A one-dimensional mixture of two Bose gases with contact repulsion

Spinless particles fill an infinite line, with ħ = 1, total density 1 and pair potentials λc δ(x − x′). We bound the ground-state energy per particle, E, at λ = 0.05, 0.1, 1 and 5.

Species | Density | Mass | c with A | c with B
A (boson) | 0.8 | 1 | 4 | 4
B (boson) | 0.2 | 0.5 | 4 | 4

Bounds on E and e(γ) are rounded outwards (lower ones down, upper ones up). Gaps come from the printed numbers.

A Lieb–Liniger gas of density n, inverse mass μ and coupling g has the energy density μn³e(γ)/2, with γ = g/(μn). Here e rises from γ at weak coupling to π²/3, and is enclosed from its integral equation, at the unrounded γ. The lowest state of any symmetry is bosonic, so this is a lower bound for any set of species that share μ and g. Split H into such pieces, where the μ's of those that hold a species add to at most its 1/mass, and the g's of those that hold a pair to at most its λc. The pieces' energies add to a lower bound.

λ | Piece | n | μ | g | γ | e(γ) ≥ | Energy
0.05 | AB | 1 | 1 | 0.2 | 0.200 | 0.16462 | 0.082310
So E ≥ 0.08231.
0.1 | AB | 1 | 1 | 0.4 | 0.400 | 0.3029 | 0.151450
So E ≥ 0.15145.
1 | AB | 1 | 1 | 4 | 4.00 | 1.584 | 0.7920
So E ≥ 0.792.
5 | AB | 1 | 1 | 19.9 | 19.9 | 2.721 | 1.3605
5 | B | 0.2 | 1 | 0.1 | 0.500 | 0.3659 | 0.0015
So E ≥ 1.362. Unused coupling: AA 0.1, AB 0.1.

From above, a group of species shares one Lieb–Liniger wavefunction, with μ averaged over its particles and g over its pairs. Groups that overlap are independent, and add the mean field λc n n′ for each two of their species. Separate domains divide the line; n is then the density inside one, and its energy is weighted by its share.

λ | Group | Domain (share) | n | μ | g | γ | e(γ) ≤ | Energy
0.05 | A | 1 (0.8) | 1 | 1 | 0.2 | 0.200 | 0.16463 | 0.065852
0.05 | B | 2 (0.2) | 1 | 2 | 0.2 | 0.100 | 0.087231 | 0.017446
So E ≤ 0.08330.
0.1 | A | 1 (0.8) | 1 | 1 | 0.4 | 0.400 | 0.30292 | 0.121168
0.1 | B | 2 (0.2) | 1 | 2 | 0.4 | 0.200 | 0.16463 | 0.032926
So E ≤ 0.15410.
1 | A | 1 (0.79) | 80/79 | 1 | 4 | 3.95 | 1.575 | 0.6461
1 | B | 2 (0.21) | 20/21 | 2 | 4 | 2.10 | 1.085 | 0.1968
So E ≤ 0.843.
5 | A | 1 (0.77) | 80/77 | 1 | 20 | 19.3 | 2.706 | 1.1684
5 | B | 2 (0.23) | 20/23 | 2 | 20 | 11.5 | 2.407 | 0.3640
So E ≤ 1.533.

Method | λ = 0.05 | λ = 0.1 | λ = 1 | λ = 5
E ≥, pieces of one species (0.01 s per λ) | 0.05437 | 0.09880 | 0.471 | 0.747
E ≥, pieces of up to two species (0.03 s) | 0.08231 | 0.15145 | 0.792 | 1.362
E ≤, all independent | 0.08638 | 0.16281 | 1.112 | 3.948
E ≤, one group | 0.08376 | 0.15530 | 0.862 | 1.579
E ≤, all apart | 0.08330 | 0.15410 | 0.843 | 1.533
E ≤, best grouping | 0.08330 | 0.15410 | 0.843 | 1.533
best gap/upper bound | 1.2% | 1.7% | 6.0% | 11%